Weighted Anderson clusters for a spin-½ Heisenberg strip with three sites and six squares per cell

Each cell n ∈ ℤ has spins aₙ, bₙ and cₙ of length ½ (ħ = 1), and

H = Σₙ [aₙ·bₙ + aₙ·cₙ + aₙ·aₙ₊₁ + bₙ·bₙ₊₁ + bₙ·cₙ₊₁ + cₙ·bₙ₊₁].

Bound the ground-state energy per cell, e, by sharing each coupling among its copies in a finite cluster, equally and then optimally.

Gaps and percentage ranges come from the printed, rounded bounds, and the ranges are rounded outwards (lower ends down, upper ends up).

If the translates of K add up to H, then e is at least K's lowest level. All bounds are verified and rounded outwards. On the consecutive sites a₁, b₁, c₁, a₂, b₂, c₂ (written a₁…c₂), equal shares give

K = (1/2) (a₁·b₁ + a₂·b₂ + a₁·c₁ + a₂·c₂) + a₁·a₂ + b₁·b₂ + b₁·c₂ + c₁·b₂.

The sectors of K begin at −2.666 for total spin 0 (5 multiplets), −2.011 for 1 (9), −0.630 for 2 (5) and 1.5 for 3 (1). The lowest is a root of 8λ³ + 24λ² + 6λ − 3. So e ≥ −2.666.

On c₁…c₃, equal shares give

K = (1/2) (a₂·b₂ + a₃·b₃ + a₂·c₂ + a₃·c₃ + c₁·b₂ + c₂·b₃) + a₂·a₃ + b₂·b₃ + b₂·c₃.

The sectors of K begin at −2.4452 for total spin ½ (14 multiplets), −1.978 for 3/2 (14), −0.639 for 5/2 (6) and 1.5 for 7/2 (1). So e ≥ −2.446.

The lowest multiplet has ⟨a₂·b₂⟩ = −0.24 and ⟨a₃·b₃⟩ = −0.32; ⟨a₂·c₂⟩ = −0.40 and ⟨a₃·c₃⟩ = −0.34; ⟨c₁·b₂⟩ = −0.22 and ⟨c₂·b₃⟩ = −0.49. To first order, moving part of a positive coupling to a copy with a higher mean raises the level. Optimizing and rounding gives

K = 0.75 a₂·b₂ + 0.25 a₃·b₃ + 0.5 a₂·c₂ + 0.5 a₃·c₃ + a₂·a₃ + b₂·b₃ + b₂·c₃ + c₁·b₂.

The sectors of K begin at −2.374 for total spin ½, −2.177 for 3/2, −0.945 for 5/2 and 1.5 for 7/2. So e ≥ −2.374. This cluster's −2.370 in the table below uses the shares before rounding.

Matrix-product states of bond dimension χ give e ≤ −1.742 (χ = 2), −1.964 (χ = 4), −2.027 (χ = 8), −2.041 (χ = 16) and −2.045 (χ = 32 to 48). For 11 of the 24 clusters tried, picked by their results, the table has the lower bound with equal shares, that level's total spin, and the bound with optimized shares. A gap is the distance to −2.045 as a fraction of |e| ≈ 2.045.

cluster | spins | states | equal shares | total spin | gap | optimized | gap | time
a₁…c₂ | 6 | 64 | −2.666 | 0 | 30% | −2.666 | 30% | 0.01 s
c₁…c₃ | 7 | 128 | −2.446 | ½ | 20% | −2.370 | 16% | 0.03 s
c₁…a₄ | 8 | 256 | −2.319 | 1 | 13% | −2.262 | 11% | 0.08 s
b₁…a₄ | 9 | 512 | −2.187 | 3/2 | 6.9% | −2.167 | 6.0% | 0.1 s
a₁…a₄ | 10 | 1024 | −2.208 | 1 | 8.0% | −2.154 | 5.3% | 0.2 s
b₁…b₄ | 10 | 1024 | −2.232 | 1 | 9.1% | −2.156 | 5.4% | 0.2 s
c₁…c₄ | 10 | 1024 | −2.258 | 0 | 10% | −2.182 | 6.7% | 0.2 s
a₁…b₄ | 11 | 2048 | −2.245 | ½ | 9.8% | −2.145 | 4.9% | 0.4 s
a₁…c₄ | 12 | 4096 | −2.232 | 0 | 9.1% | −2.136 | 4.4% | 3 s
b₁…b₅ | 13 | 8192 | −2.210 | ½ | 8.1% | −2.123 | 3.8% | 3 s
b₁…c₅ | 14 | 16384 | −2.154 | 1 | 5.3% | −2.100 | 2.7% | 6 s

So −2.100 ≤ e ≤ −2.045. The lower bound comes from the row b₁…c₅, whose shares are listed below. Optimized, a₁…b₄ already beats the −2.154 of 14 spins with equal shares.

On b₁…c₅, the rounded shares below, listed from left to right, prove e ≥ −2.100. At the optimum, some state of the lowest level gives all copies of a term one mean. The means are uncertified.

term | copies' means at equal shares | new shares | common mean at the optimum | trial state
aₙ·bₙ | −0.33, −0.32, −0.31, −0.37 | 0.19, 0.45, 0.35, 0.01 | −0.330 | −0.336
aₙ·cₙ | −0.38, −0.36, −0.37, −0.45 | 0.14, 0.47, 0.36, 0.03 | −0.406 | −0.411
aₙ·aₙ₊₁ | −0.40, −0.32, −0.38 | 0.31, 0.48, 0.21 | −0.346 | −0.320
bₙ·bₙ₊₁ | −0.35, −0.29, −0.30, −0.34 | 0.15, 0.34, 0.35, 0.16 | −0.304 | −0.297
bₙ·cₙ₊₁ | −0.47, −0.33, −0.34, −0.38 | 0.08, 0.33, 0.35, 0.24 | −0.357 | −0.342
cₙ·bₙ₊₁ | −0.36, −0.32, −0.33, −0.44 | 0.21, 0.32, 0.36, 0.11 | −0.358 | −0.342

The classical energy is −1.5, so fluctuations deepen it by 36.3 to 40.0%. Linear spin-wave theory gives −2.0023, above [−2.100, −2.045].

With coupling J on cₙ·bₙ₊₁, the cluster c₁…c₃ has these rounded best shares. The upper bounds use χ ≤ 16.

J | equal-share bound | shares of aₙ·bₙ | aₙ·cₙ | cₙ·bₙ₊₁ | e ≥ | e ≤
0.25 | −2.228 | 0.75, 0.25 | 0.5, 0.5 | 0.5, −0.25 | −2.137 | −1.836
0.5 | −2.290 | 0.8, 0.2 | 0.4, 0.6 | 0.6, −0.1 | −2.200 | −1.893
1.5 | −2.646 | 1, 0 | 0.5, 0.5 | 1.25, 0.25 | −2.587 | −2.232
2 | −2.886 | 1, 0 | 0.75, 0.25 | 1.5, 0.5 | −2.831 | −2.464